Bounds on the lowest ²Σu⁺ and ⁴Σu⁺ levels of He₂H₃⁴⁺ (line, R = 1.5 bohr)

Three electrons move in the continuum around fixed nuclei: H(1), He(1), H(2), He(2) and H(3) lie on a line in that order, with spacing R, where R = 1.5. In atomic units Ĥ = h₁ + h₂ + h₃ + 1/r₁₂ + 1/r₁₃ + 1/r₂₃, with h = −∇²/2 − 1/r_H(1) − 2/r_He(1) − 1/r_H(2) − 2/r_He(2) − 1/r_H(3). Energies omit the nuclear repulsion, 4·2/1.5 + 2·1/3 + 4/3 + 2·2/4.5 + 1/6 ≈ 8.389. The point group is D∞h, of whose rotations about the z axis only multiples of 45° are used to sort the states. In each of the sectors ²Σu⁺ (transforming like z) and ⁴Σu⁺, the levels are E₀ ≤ E₁ ≤ …, with each multiplet counted once. Enclose E₀.

Bounds are rounded outwards (lower ones and ρ down, upper ones up). Percentage gaps come from the printed numbers.

The simplest bound unites the centres. With the hydrogen-like g_A = −∇²/2 − 7/r_A, h = (1/7)g_H(1) + (2/7)g_He(1) + (1/7)g_H(2) + (2/7)g_He(2) + (1/7)g_H(3), so dropping the repulsion and filling each g's shells gives at least −55.125 for doublets (1s² 2s) and −36.75 for quartets (1s 2s 2p). The states of h below −1.25 are counted by the eigenvalues above 1 of its Birman–Schwinger kernel. Expanding that in 1925 Sturmians, with a bound on the rest, shows that eigenvalue number 24 is at most 0.981, so there are only 23: 5×σg + 4×σu + 3×πu + 2×πg + δg + δu. Gaussian orbitals |i⟩ approximate those, and 2×σg + 2×σu + πu + πg more allow for correlation. Bounds on their residuals prove h ≥ Σ eᵢ|i⟩⟨i| − 1.25(1 − P), where P projects on all 31. These are the main ones used below, with their radius about the centre of charge, their mean inverse distance from each kind of centre (which shows where they sit) and their e:

orbital | √⟨r²⟩ | ⟨1/r_H(1)⟩ | ⟨1/r_He(1)⟩ | ⟨1/r_H(2)⟩ | e
1σg | 1.56 | 0.42 | 1.10 | 0.84 | −4.329
1σu | 1.71 | 0.45 | 1.21 | 0.66 | −4.179
2σg | 1.67 | 0.45 | 0.72 | 1.18 | −3.085
2σu | 2.92 | 0.72 | 0.52 | 0.43 | −2.428
1πu | 1.9 | 0.33 | 0.53 | 0.64 | −2.422
3σg | 2.9 | 0.60 | 0.60 | 0.45 | −2.253
1πg | 2.4 | 0.38 | 0.52 | 0.48 | −2.082
4σg | 2.6 | 0.39 | 0.42 | 0.64 | −1.889
1δg | 2.7 | 0.28 | 0.38 | 0.43 | −1.618

Without repulsion a configuration has its bare energy, the sum of its e. Bazley's projection restores part of the repulsion: by Cauchy–Schwarz, 1/r₁₂ is at least the operator that is (Q r₁₂ Q)⁻¹ on a set Q of orbital pairs and 0 elsewhere. One use of it is to split Ĥ into pairs, as half the sum of hᵢ + hⱼ + 2/rᵢⱼ. Each term is then above −7.801 (³Σu⁺) as a triplet and −7.811 (¹Σg⁺) as a singlet. That gives (3/4)(−7.801 − 7.811) ≥ −11.709 for doublets, which have on average 3/2 pairs of each kind, and (3/2)(−7.801) ≥ −11.702 for quartets, whose three pairs are all triplets. With the three projected repulsions kept together, a state with an electron outside P is only known to lie above the other two electrons' bound plus that electron's −1.25. That is a ceiling on the bounds, at −8.175 − 1.25 = −9.425 for doublets and −8.148 − 1.25 = −9.398 for quartets. With all pairs in Q, the sectors with the lowest bounds are:

sector | lowest configuration | bare | configurations | E₀ ≥
²Σu⁺ | (1σg)² 1σu | −4.329 − 4.329 − 4.179 = −12.837 | 757 | −11.113
²Σg⁺ | 1σg (1σu)² | −4.329 − 4.179 − 4.179 = −12.687 | 758 | −10.949
²Πu | (1σg)² 1πu | −4.329 − 4.329 − 2.422 = −11.080 | 974 | −9.676
²Πg | 1σg 1σu 1πu | −4.329 − 4.179 − 2.422 = −10.930 | 972 | −9.616
²Δg | (1σg)² 1δg | −4.329 − 4.329 − 1.618 = −10.276 | 591 | ceiling
⁴Σu⁺ | 1σg 1σu 2σg | −4.329 − 4.179 − 3.085 = −11.593 | 312 | −10.215
⁴Σg⁺ | 1σg 1σu 2σu | −4.329 − 4.179 − 2.428 = −10.936 | 302 | −9.775
⁴Πg | 1σg 1σu 1πu | −4.329 − 4.179 − 2.422 = −10.930 | 456 | −9.664
⁴Πu | 1σg 1σu 1πg | −4.329 − 4.179 − 2.082 = −10.590 | 447 | ceiling
⁴Δu | 1σg 1σu 1δg | −4.329 − 4.179 − 1.618 = −10.126 | 266 | ceiling

The next bare energies in ²Σu⁺ are 1σg 1σu 2σg at −11.593, (1σg)² 2σu at −11.086 and (1σu)² 2σu at −10.786. The next bare energies in ⁴Σu⁺ are 1σg 1σu 3σg at −10.761, 1σg 1σu 4σg at −10.397 and 1σg 2σg 2σu at −9.842. With Q limited to pairs of the lowest orbitals (52 s in all), the ceiling and the first two levels' bounds are:

orbitals | ²Σu⁺ ceiling | E₀ ≥ | E₁ ≥ | ⁴Σu⁺ ceiling | E₀ ≥ | E₁ ≥
2 | −9.443 | −11.253 | −11.238 | −9.417 | −11.253 | −10.421
3 | −9.432 | −11.203 | −10.611 | −9.404 | −10.408 | −10.317
4 | −9.432 | −11.194 | −10.405 | −9.401 | −10.405 | −10.269
7 | −9.430 | −11.172 | −10.126 | −9.401 | −10.260 | −10.041
11 | −9.428 | −11.158 | −10.104 | −9.400 | −10.250 | −9.646
23 | −9.427 | −11.150 | −10.085 | −9.399 | −10.236 | −9.637
27 | −9.426 | −11.136 | −10.055 | −9.399 | −10.222 | −9.615
31 | −9.425 | −11.113 | −10.048 | −9.398 | −10.215 | −9.604

For a normalized ψ of K symmetrized correlated Gaussians, λ = ⟨Ĥ⟩ is an upper bound and r = (Ĥ − λ)ψ is the residual. If λ < ρ ≤ E₁, then (Ĥ − E₀)(Ĥ − ρ) ≥ 0, which gives Temple's E₀ ≥ λ − ‖r‖²/(ρ − λ). Even with half its kinetic energy, h is certified to stay above −7.7. So with T the electrons' kinetic energy and any s > 0, Ĥ + c ≥ (T + s)/2 for c = 23.1 + s/2. Dividing the product by Ĥ + c discounts the residual's short wavelengths, and gives the weighted bound E₀ ≥ λ − μ(ρ + c)/(ρ − λ) for a certified μ ≥ 2⟨r|(T + s)⁻¹|r⟩. Both norms are rounded up far enough to cover the rounding of λ.

²Σu⁺ has ρ = −10.048, s = 5 and c = 25.6:

K | λ | ‖r‖² | μ | Temple's bound | weighted bound | seconds
2 | −10.590 | 11.7 | 0.514 | −32.2 | −25.339 | 0.2
4 | −10.852 | 9.85 | 0.229 | −23.2 | −15.282 | 0.5
8 | −10.941 | 8.09 | 0.129 | −20.01 | −13.188 | 1.2
16 | −10.996 | 5.36 | 0.0521 | −16.66 | −11.851 | 2.9
32 | −11.019 | 3.56 | 0.0209 | −14.69 | −11.354 | 8.5
64 | −11.027 | 1.87 | 0.00668 | −12.94 | −11.134 | 29
128 | −11.0299 | 1.20 | 0.00172 | −12.26 | −11.0572 | 120

In the last row ρ − λ = 0.9819, so the weighted bound subtracts 0.00172·15.552/0.9819 ≤ 0.0273.

⁴Σu⁺ has ρ = −9.604, s = 5 and c = 25.6:

K | λ | ‖r‖² | μ | Temple's bound | weighted bound | seconds
2 | −9.903 | 9.84 | 0.302 | −42.9 | −26.060 | 0.2
4 | −10.012 | 7.03 | 0.152 | −27.3 | −15.972 | 0.5
8 | −10.114 | 6.27 | 0.106 | −22.5 | −13.439 | 1.1
16 | −10.157 | 4.69 | 0.0452 | −18.64 | −11.465 | 3.2
32 | −10.178 | 2.80 | 0.0164 | −15.06 | −10.636 | 8.5
64 | −10.184 | 1.65 | 0.00442 | −13.03 | −10.306 | 30
128 | −10.1865 | 0.832 | 0.00105 | −11.62 | −10.2154 | 110

In the last row ρ − λ = 0.5825, so the weighted bound subtracts 0.00105·15.996/0.5825 ≤ 0.0289.

Here are the lower bounds together. In brackets is each one's gap to the best upper bound, relative to the ionization energy (the ion's ground energy, from a separate trial function, less this level's upper bound: −8.169 + 11.029 = 2.860 for ²Σu⁺) and the mean electron repulsion (1.344 for ⁴Σu⁺).

method | ²Σu⁺ | ⁴Σu⁺
united centres | −55.125 (1542%) | −36.75 (1976%)
bare | −12.837 (63%) | −11.593 (105%)
pairs | −11.709 (24%) | −11.702 (113%)
Bazley, 31 orbitals | −11.113 (2.9%) | −10.215 (2.1%)
Temple | −12.26 (43%) | −11.62 (107%)
weighted | −11.0572 (0.95%) | −10.2154 (2.2%)
E₀ ∈ | [−11.0572, −11.0299] | [−10.215, −10.1865]

⁴Σu⁺ − ²Σu⁺ is in [0.8149, 0.8707], and the first row whose bound on ⁴Σu⁺ proves that order is "Bazley, 31 orbitals". Adding at least 8.388 for the centres puts ²Σu⁺ above −2.670, at least 2.177 above separated ground-state He + He⁺ + H⁺ + H⁺ + H⁺ (at most −(2 − 5/16)² − 2 ≤ −4.847, by a screened 1s² trial function). Adding at least 8.388 for the centres puts ⁴Σu⁺ above −1.827, at least 2.673 above separated ground-state He⁺ + He⁺ + H + H⁺ + H⁺ (−2 − 2 − 1/2 = −4.5). The lowest doublet is ²Σu⁺, as the same methods give ²Σg⁺ ≥ −10.949, ²Πu ≥ −9.676, ²Πg ≥ −9.616 and at least −9.425 in every other sector. The lowest quartet is ⁴Σu⁺, as the same methods give ⁴Σg⁺ ≥ −9.775, ⁴Πg ≥ −9.664 and at least −9.398 in every other sector. The last trial functions have these means, which are not bounds (Σ runs over the electrons or their pairs, and equivalent centres are averaged):

state | kinetic energy | r₁₂ | Σ1/rᵢⱼ | Σ1/r_H(1) | Σ1/r_He(1) | Σ1/r_H(2)
²Σu⁺ | 4.987 | 2.48 | 1.670 | 1.325 | 3.192 | 2.269
⁴Σu⁺ | 5.302 | 2.69 | 1.344 | 1.397 | 2.894 | 2.466